Entropy of a four-state model with exclusions up to second neighbours on the square lattice

Each site of the infinite square lattice is in one of the states a, b, c, d. Horizontal, vertical and diagonal neighbours must form one of the pairs aa, ab, ac, ad, in either order. All allowed configurations have weight 1. Bound κ = lim Z^(1/N), where Z sums these weights on a rectangle of N sites with free boundaries. The entropy per site is ln κ.

Bounds are rounded outwards (lower ones down, upper ones up). Gaps and percentages come from the printed numbers.

Let λₙ and μₙ be the growth factors of Z per row on an open strip and on a cylinder, with rows of n sites. Building Z column by column instead uses a matrix S that is symmetric, because the weights are mirror symmetric. Rayleigh's principle for S, with half of a strip as trial vector, gives κ^(n−m) ≥ λₙ/λₘ for odd m < n, and tr Sⁿ gives κⁿ ≤ μₙ for even n (Calkin–Wilf).

Each growth factor is the top eigenvalue of a transfer matrix T. Rows equivalent under spatial symmetry, exchanging c with d or exchanging b with c form one class, as do those joined by a slash, which continue alike. Entry (i, j) sums the weights of all rows of class j that can follow one of class i. Rows that are forbidden, or that nothing can follow, are left out.

Strip of 1, on a, b: T = [1 3; 1 0], so λ₁ = (1 + √13)/2 ≈ 2.3028.
Strip of 2, on aa, ab: T = [1 6; 1 0], so λ₂ = 3. Closing it changes nothing, so μ₂ = λ₂.
Strip of 3, on aaa, aab, aba/bab/bac: T = [1 6 12; 1 3 0; 1 0 0] has the characteristic factor x³ − 4x² − 15x + 36, so λ₃ ≈ 5.5350.
Cylinder of 3, on aaa, aab: T = [1 9; 1 0], so μ₃ = (1 + √37)/2 ≈ 3.5414.
Strip of 4, on aaaa, aaab, aaba, abab/abac/baab/baac: T = [1 6 6 27; 1 3 3 0; 1 3 0 0; 1 0 0 0] maps (32, 11, 8, 4) to (254, 89, 65, 32), so 254/32 ≤ λ₄ ≤ 65/8. Numerically, λ₄ ≈ 8.0204.
Cylinder of 4, on aaaa, aaab, abab/abac: T = [1 12 18; 1 3 0; 1 0 0] has the characteristic factor x³ − 4x² − 27x + 54, so μ₄ ≈ 6.8022.
Strip of 5, on aaaaa, aaaab, aaaba, aabaa, aabab/aabac, abaab/abaac/ababa/abaca/babab/babac/bacab/bacad, baaab/baaac: T = [1 6 6 3 18 54 9; 1 3 3 3 9 0 0; 1 3 3 0 0 0 0; 1 6 0 0 0 0 9; 1 3 0 0 0 0 0; 1 0 0 0 0 0 0; 1 0 0 3 0 0 0] maps (95, 36, 19, 32, 15, 7, 14) to (1295, 491, 260, 437, 203, 95, 191), so 203/15 ≤ λ₅ ≤ 260/19. Numerically, λ₅ ≈ 13.622.

Each eigenvalue lies between a Rayleigh quotient and the largest ratio (Tv)ᵢ/vᵢ of a positive vector (Collatz–Wielandt), and what follows uses those enclosures unrounded, or the exact values. The table takes the best m, and gives the least gap so far in ln κ over the entropy, Δ ≈ 0.46 per site.
n | m | κ ≥ | κ ≤ | gap/Δ | time
2 | 1 | 1.3027 | 1.7321 | 62% | <0.01 s
3 | 1 | 1.5503 | – | 24% | <0.01 s
4 | 1 | 1.5158 | 1.6150 | 8.9% | <0.01 s
5 | 3 | 1.5687 | – | 6.3% | <0.01 s
6 | 3 | 1.5528 | 1.5957 | 3.7% | 0.02 s
7 | 5 | 1.5787 | – | 2.3% | 0.02 s
8 | 5 | 1.5713 | 1.5910 | 1.7% | 0.8 s
9 | 7 | 1.5839 | – | 0.97% | 0.9 s

Parity matters here: λ₃/λ₂ = 1.845 exceeds κ and μ₃^(1/3) = 1.524 is below κ. The trial vector may also weight the states a, b, c, d along each side of the strip: (3, 1, 1, 1) lifts √(λ₃/λ₁) from 1.5503 to 1.5856, and (1, 0, 0, 1) lifts √(λ₅/λ₃) from 1.5687 to 1.5887.

Altogether 1.5887 ≤ κ ≤ 1.5910, so 0.4629 ≤ ln κ ≤ 0.4644. Averaging each interaction independently, like Pauling, gives κ ≈ 4 × (7/16)² × 49/256 = 0.14655, whose logarithm lies 518% of Δ below the lower bound.